A donor in a square quantum well in a strong magnetic field

A unit charge sits at the origin, and the electron is kept to 0 < z < 0.5 by hard walls, with no image forces. In effective atomic units the nonrelativistic electron has H = ½(p + A)² − 500 − 1/r, with A = 500(−y, x, 0), so B = 1000, and the lowest Landau level is at 0. In the 3D continuum, enclose E, the second level with L_z = −3.

Bounds, including those on constants and percentages, are rounded outwards (lower ones down, upper ones up), as are the least and greatest depths. Gaps and percentages come from the printed numbers.

Since 1/r ≤ 1/z, one-dimensional hydrogen gives E ≥ −1/8. Binding is measured from the empty well's second level, 8π² ≈ 78.956835.

The Landau level n costs 1000n. Let Vₙ(z) be the attraction's element between levels 0 and n. A unit charge at the origin has V₀ = √500·[(15 − 18ζ² + 12ζ⁴ − 8ζ⁶)g + 30ζ − 16ζ³ + 8ζ⁵]/48, with ζ = √500·|z| and g = √π exp(ζ²) erfc ζ. That peaks at (5/16)√(500π) ≤ 12.39, where (Vₙ/V₀)² = 1/16, 9/640 and 5/1024 for n = 1, 2, 3, and falls as 1/|z| − 0.004/|z|³. On n ≥ 1, a computed matrix norm gives 1/r ≤ 0.43n√B, so the attraction and E use at most 0.43/√1000 + 78.957/1000 ≤ 0.093 of those levels' cost. Completing the square on them puts E between the second levels of the 1D wells V₀ and
  W = V₀ + Y/0.907,  Y = Σ Vₙχₙ over all n ≥ 1.
Freezing z gives χₙ = Vₙ/(1000n), and Schur's test allows the smoothed χₙ = (1000n + ½p_z²)⁻¹Vₙ, taken on the whole line. The table's Y is summed from unrounded Vₙ.
z | axial attraction | V₀ | V₁ | V₂ | frozen Y | smoothed Y
0 | ∞ | 12.4 | 3.10 | 1.5 | 0.011 | 0.0095
0.0225 | 44.4 | 11.8 | 2.70 | 1.2 | 0.0082 | 0.0074
0.045 | 22.2 | 10.6 | 1.97 | 0.71 | 0.0042 | 0.0042
0.09 | 11.1 | 8.05 | 0.913 | 0.21 | 8.6e-4 | 9.7e-4
0.18 | 5.56 | 4.99 | 0.234 | 0.024 | 5.5e-5 | 6.2e-5
0.45 | 2.22 | 2.18 | 0.0204 | 4.5e-4 | 4.2e-7 | 4.3e-7

The nodes of u″ = −q²u, q² = 2(depth + ε), count the levels below ε. Take ε = 73.9 with the frozen W's greatest depth in each step, and ε = 74.48 with V₀'s least. Start from u(0) = 0, and carry q and u′/u unrounded.
z | greatest | q | final u′/u | least | q | final u′/u
0 to 0.05 | 12.4 | 13.1 | 17.0 | 10.2 | 13.0 | 17.1
0.05 to 0.06 | 10.3 | 13.0 | 13.1 | 9.67 | 13.0 | 13.1
0.06 to 0.08 | 9.7 | 12.9 | 7.63 | 8.55 | 12.9 | 7.68
0.08 to 0.09 | 8.57 | 12.8 | 5.55 | 8.04 | 12.8 | 5.59
0.09 to 0.11 | 8.06 | 12.8 | 1.97 | 7.14 | 12.8 | 2.02
0.11 to 0.12 | 7.16 | 12.7 | 0.336 | 6.74 | 12.7 | 0.380
0.12 to 0.14 | 6.77 | 12.7 | −2.94 | 6.05 | 12.7 | −2.89
0.14 to 0.16 | 6.08 | 12.6 | −6.61 | 5.48 | 12.6 | −6.54
0.16 to 0.18 | 5.5 | 12.6 | −11.4 | 4.98 | 12.6 | −11.3
0.18 to 0.21 | 5 | 12.6 | −25.5 | 4.38 | 12.6 | −25.3
0.21 to 0.3 | 4.4 | 12.5 | 15.8 (after a node) | 3.19 | 12.5 | 15.9 (after a node)
0.3 to 0.34 | 3.21 | 12.4 | 5.36 | 2.84 | 12.4 | 5.42
0.34 to 0.38 | 2.86 | 12.4 | −1.09 | 2.56 | 12.4 | −1.06
0.38 to 0.41 | 2.57 | 12.4 | −6.11 | 2.37 | 12.4 | −6.10
0.41 to 0.5 | 2.39 | 12.4 | −343000 | 1.96 | 12.4 | 242000 (after a node)
With 1 and 2 nodes, 73.9 ≤ E ≤ 74.48.

With fine steps, and χ₁ to χ_N smoothed and used in the trial f(z)(|0⟩ + Σχₙ|n⟩):
N | lower | upper | gap/binding | seconds
0 | 74.20461 | 74.20534 | 0.015% | 0.09
1 | 74.20460 | 74.20505 | 0.0095% | 0.08
3 | 74.20459 | 74.20503 | 0.0093% | 0.09
Relative gaps use the electron's binding energy at the best upper bound, 4.751805. The adiabatic approximation, which keeps V₀ alone, has its level between 74.20506 and 74.20534. So the fine steps account for a gap of at most 0.0059%, and that approximation misses between 0.00063% and 0.016% of the binding. The binding energy is overstated 17 times by 1/r ≤ 1/z.

The adiabatic state has ⟨V₀⟩ ≈ 4.75, ⟨z⟩ ≈ 0.25 and √⟨z²⟩ ≈ 0.284 (uncertified), and rms distance from the axis √(8/1000) ≈ 0.0894.

Varying the lower wall's z at fixed width:
lower wall's z | lower | upper
0 | 74.20459 | 74.20503
−0.0625 | 72.66774 | 72.66831
−0.125 | 71.63622 | 71.63682
−0.1875 | 71.75304 | 71.75367
−0.25 | 72.06231 | 72.06297